At which order in the interaction does each density-matrix bound fail? FPO, (6e, 6o)

The model geometry is Cs, with these bond lengths in Å: P–O 1.47; P–F 1.61. Angle: F–P–O 110°. H is the Coulomb Hamiltonian of 6 electrons in the 6 active orbitals of a ¹A′ CASSCF/def2-SVP solution, with 13 inner orbitals (11 a′, 2 a″) kept full. The orbitals listed are the canonical Hartree–Fock orbitals of this H. This finite model is defined by its integrals in double precision, and its lower bounds say nothing about the continuum.

Orbitals (Cs labels; main atomic weights; outer means beyond the valence shells):
1 (a′): σ(P–F); F 2p 67%, P 3p 21%
2 (a′): mixed; O 2p 72%, P 3p 13%
3 (a″): π(P–O); O 2p 72%, P 3p 25%
4 (a″): π*(P–O); P 3p 60%, O 2p 26%, non-valence 12%
5 (a′): σ*(P–O, P–F); P 3p 44%, P 3s 14%, O 2p 12%, non-valence 14%
6 (a′): partly outer

The determinant Φ with occupations |222000⟩ lies at −514.8063 hartree. E is H's lowest singlet eigenvalue, in millihartree (mEh) from there, and −E will be called the correlation energy. Now let F be Φ's Fock operator and H(λ) = F + λ(H − F), with integrals again in double precision. E(λ) is its lowest singlet eigenvalue minus ⟨Φ|H(λ)|Φ⟩. How do the lower bounds on E(λ)/λ² depend on λ?

Energy bounds are rounded outwards (lower ones down, upper ones up). The gaps and percentages that follow come from the printed numbers.

⟨H⟩ is linear in the one- and two-electron density matrices (the moments), so its minimum under conditions that every state obeys is a lower bound, here certified in interval arithmetic. The minimizing moments are called the optimum. With annihilators a, occupations n = a†a and their total N, ⟨B†B⟩ ≥ 0 for any linear combination B of monomials aa (D), a†a† (Q) or a†a (G). For aaa (T1) or a†aa (T2), the three-electron terms cancel in ⟨B†B + BB†⟩ ≥ 0. The moments are spin-invariant, and obey the sum rules ⟨X(N − 6)⟩ = ⟨XS_z⟩ = 0 for X = 1 or a†a.

The orbital energies are −902, −724, −530, 275, 590, 1138 mEh. As λ → 0, E/λ² tends to the MP2 energy. In it, moving electrons i,j → a,b gives −c(x² + y² − xy)/Δ, with the repulsion integrals x = (i,a|j,b) and y = (i,b|j,a), the rise Δ in orbital energies, and c = 1, 2 or 4 orderings of the indices. The largest terms are:
2,3 → 4,5: (2,4|3,5) = 15 and (2,5|3,4) = 109, so −4×(15² + 109² − 15×109)/2119 = −19.8
3,3 → 4,4: (3,4|3,4) = 171, so −171²/1610 = −18.2
2,3 → 4,6: (2,4|3,6) = −13 and (2,6|3,4) = −76, so −4×(13² + 76² − 13×76)/2667 = −7.4
2,2 → 5,5: (2,5|2,5) = 122, so −122²/2628 = −5.7
1,1 → 5,6: (1,5|1,6) = 88, so −2×88²/3532 = −4.4
1,1 → 5,5: (1,5|1,5) = 111, so −111²/2984 = −4.1
1,2 → 5,6: (1,5|2,6) = 51 and (1,6|2,5) = 48, so −4×(51² + 48² − 51×48)/3354 = −2.9
From unrounded integrals, all terms add up to −70.80 (uncertified).

Bounds on E/λ², from above by the numerically exact full-CI state Ψ, with each gap as a share of that correlation energy. Pauli caps each spin orbital at one electron, and – was not solved.
λ | weight of Φ | upper | D+Pauli | DQ | DG | DQG | DQG+T1 | DQG+T1+T2
1/32 | 0.99997 | −71.2025 | −33615 (47110%) | −225.5 (217%) | −72.601 (2.0%) | −71.482 (0.39%) | −71.2331 (0.043%) | –
1/16 | 0.99987 | −71.6056 | −17394 (24191%) | −224.2 (213%) | −73.019 (2.0%) | −71.893 (0.40%) | −71.6386 (0.046%) | –
1/8 | 0.9995 | −72.4288 | −9299 (12739%) | −221.9 (206%) | −73.881 (2.0%) | −72.742 (0.43%) | −72.4721 (0.060%) | −72.4292 (0.00055%)
1/4 | 0.9978 | −74.1472 | −5262 (6997%) | −219.3 (196%) | −75.709 (2.1%) | −74.547 (0.54%) | −74.2352 (0.12%) | −74.1487 (0.0020%)
1/2 | 0.9904 | −77.9171 | −3217 (4029%) | −222.7 (186%) | −79.850 (2.5%) | −78.644 (0.93%) | −78.199 (0.36%) | −77.9250 (0.010%)
1 | 0.951 | −87.3691 | −2174 (2388%) | −257.0 (194%) | −90.80 (3.9%) | −89.56 (2.5%) | −88.444 (1.2%) | −87.5045 (0.15%)
2 | 0.549 | −128.375 | −1604 (1149%) | −653 (409%) | −139.36 (8.6%) | −134.40 (4.7%) | −130.58 (1.7%) | −129.322 (0.74%)
−1/2 | 0.9933 | −65.0806 | −3359 (5061%) | −252.0 (287%) | −66.557 (2.3%) | −65.607 (0.81%) | −65.304 (0.34%) | −65.0839 (0.0051%)
−1 | 0.977 | −60.3274 | −2136 (3441%) | −285 (372%) | −62.191 (3.1%) | −61.431 (1.8%) | −60.973 (1.1%) | −60.3465 (0.032%)
seconds at λ = 1 | – | – | 0.02 | 0.03 | 0.04 | 0.05 | 0.08 | 0.4

If a gap in E goes as λᵖ, then doubling λ multiplies the gap in E/λ² by 2ᵖ⁻².
conditions | λ | p
D+Pauli | 1/32 to 1/16 | 2 + log₂(17322.3944/33543.7975) = 1.0
DQ | 1/32 to 1/16 | 2 + log₂(152.5944/154.2975) = 2.0
DG | 1/32 to 1/16 | 2 + log₂(1.4134/1.3985) = 2.0
DQG | 1/32 to 1/16 | 2 + log₂(0.2874/0.2795) = 2.0
DQG+T1 | 1/32 to 1/16 | 2 + log₂(0.0330/0.0306) = 2.1
DQG+T1+T2 | 1/2 to 1 | 2 + log₂(0.1354/0.0079) = 6.1
To judge by these couplings: D+Pauli fails already at first order; DQ, DG, DQG and DQG+T1 get the second-order (MP2) term wrong; DQG+T1+T2 has an error that falls much faster than λ².

An eigenvalue is the least value of a condition's mean square over B with coefficients of norm 1. These are uncertified, like the moments below (– if above −10⁻⁵).
λ | 1/8 | 1/4 | 1/2 | 1 | 2 | −1/2 | −1
G at the DQ optimum | −0.0056 | −0.022 | −0.095 | −0.40 | −2.0 | −0.10 | −0.40
T1 at the DQG optimum | −0.00002 | −0.00009 | −0.00043 | −0.0030 | −0.035 | −0.00018 | −0.00080
T2 at the DQG optimum | −0.00003 | −0.00015 | −0.00073 | −0.0045 | −0.042 | −0.00030 | −0.0015

At λ = 1/4, the DQ optimum violates G, for example on orbitals 2 [mixed], 3 [π(P–O)], 4 [π*(P–O)] and 5 [σ*(P–O, P–F)]. Take B₁ = a†₄↑a₃↑, B₂ = a†₃↓a₄↓ and B₃ = a†₂↑a₅↑.
rounded mean of | Ψ | DQ
B₁†B₁ = n₃↑(1−n₄↑) = n₃↑ − n₃↑n₄↑ | 0.9988 | 0.9979
B₂†B₂ = (1−n₃↓)n₄↓ = n₄↓ − n₃↓n₄↓ | 0.0012 | 0.0021
B₃†B₃ = (1−n₂↑)n₅↑ = n₅↑ − n₂↑n₅↑ | 0.0005 | 0.0019
B₁†B₂ = a†₃↑a₄↑a†₃↓a₄↓ = a†₃↑a†₃↓a₄↓a₄↑ | −0.0283 | −0.0508
B₁†B₃ = a†₃↑a₄↑a†₂↑a₅↑ = −a†₂↑a†₃↑a₅↑a₄↑ | −0.0111 | −0.0468
B₂†B₃ = a†₄↓a₃↓a†₂↑a₅↑ = −a†₂↑a†₄↓a₅↑a₃↓ | 0.0005 | 0.0000
For B = B₁ + 7B₂ + 7B₃, the last column gives ⟨B†B⟩ = 0.9979 + 49×0.0021 + 49×0.0019 − 14×0.0508 − 14×0.0468 + 98×0.0000 = −0.1725, against 0.5795 in Ψ.

At λ = 1/4, the DQG optimum violates T1, for example on orbitals 2 [mixed], 3 [π(P–O)], 4 [π*(P–O)] and 5 [σ*(P–O, P–F)]. Take B₁ = a₅↑a₄↑a₂↓ and B₂ = a₄↓a₄↑a₃↑ (braces are anticommutators).
rounded mean of | Ψ | DQG
{B₁†, B₁} = n₂↓n₄↑n₅↑ + (1−n₂↓)(1−n₄↑)(1−n₅↑) = 1 − n₂↓ − n₄↑ − n₅↑ + n₂↓n₄↑ + n₂↓n₅↑ + n₄↑n₅↑ | 0.000357 | 0.000441
{B₂†, B₂} = n₃↑n₄↑n₄↓ + (1−n₃↑)(1−n₄↑)(1−n₄↓) | 0.000014 | −0.000004
{B₁†, B₂} = [n₄↑ + (1−n₄↑)]a†₂↓a†₅↑a₄↓a₃↑ = a†₂↓a†₅↑a₄↓a₃↑ | 0.000056 | 0.000083
The last column's −0.000004 for B₂ is already impossible, and the cross term makes it worse. For B = B₁ − 4B₂, ⟨B†B + BB†⟩ = 0.000441 − 16×0.000004 − 8×0.000083 = −0.000287, against 0.000133 in Ψ.

At λ = 1/4, the DQG optimum violates T2, for example on orbitals 3 [π(P–O)], 4 [π*(P–O)] and 5 [σ*(P–O, P–F)]. For B = a†₅↓a₄↑a₃↑, {B†, B} = n₃↑n₄↑(1−n₅↓) + (1−n₃↑)(1−n₄↑)n₅↓ = n₅↓ + n₃↑n₄↑ − n₃↑n₅↓ − n₄↑n₅↓ has the mean 0.000014 in Ψ, but −0.000017 in that optimum.

At λ = 2, the DQ optimum violates G, for example on orbitals 4 [π*(P–O)] and 5 [σ*(P–O, P–F)]. Take B₁ = a†₄↑a₅↑ and B₂ = a†₅↓a₄↓.
rounded mean of | Ψ | DQ
B₁†B₁ = (1−n₄↑)n₅↑ = n₅↑ − n₄↑n₅↑ | 0.099 | −0.111
B₂†B₂ = n₄↓(1−n₅↓) = n₄↓ − n₄↓n₅↓ | 0.275 | −0.111
B₁†B₂ = a†₅↑a₄↑a†₅↓a₄↓ = a†₅↑a†₅↓a₄↓a₄↑ | 0.003 | −0.429
The last column's −0.111 for B₁ is already impossible, and the cross term makes it worse. For B = B₁ + B₂, ⟨B†B⟩ = −0.111 − 0.111 − 2×0.429 = −1.080, against 0.380 in Ψ.

At λ = −1, the DG optimum violates Q, for example on orbitals 1 [σ(P–F)], 2 [mixed], 3 [π(P–O)] and 4 [π*(P–O)]. Take B₁ = a†₃↑a†₄↓, B₂ = a†₂↑a†₂↓ and B₃ = a†₁↑a†₁↓.
rounded mean of | Ψ | DG
B₁†B₁ = (1−n₃↑)(1−n₄↓) = 1 − n₃↑ − n₄↓ + n₃↑n₄↓ | 0.0054 | 0.0052
B₂†B₂ = (1−n₂↑)(1−n₂↓) = 1 − n₂↑ − n₂↓ + n₂↑n₂↓ | 0.0027 | 0.0030
B₃†B₃ = (1−n₁↑)(1−n₁↓) = 1 − n₁↑ − n₁↓ + n₁↑n₁↓ | 0.0019 | 0.0022
B₁†B₂ = a₄↓a₃↑a†₂↑a†₂↓ = a†₂↑a†₂↓a₄↓a₃↑ | 0.0000 | −0.0001
B₁†B₃ = a₄↓a₃↑a†₁↑a†₁↓ = a†₁↑a†₁↓a₄↓a₃↑ | 0.0000 | 0.0030
B₂†B₃ = a₂↓a₂↑a†₁↑a†₁↓ = a†₁↑a†₁↓a₂↓a₂↑ | 0.0009 | 0.0025
For B = B₁ + B₂ − 2B₃, the last column gives ⟨B†B⟩ = 0.0052 + 0.0030 + 4×0.0022 − 2×0.0001 − 4×0.0030 − 4×0.0025 = −0.0052, against 0.0121 in Ψ.

The DQ gap is 49 times the DG gap with repulsion (λ = 1), and 121 times it with attraction (λ = −1).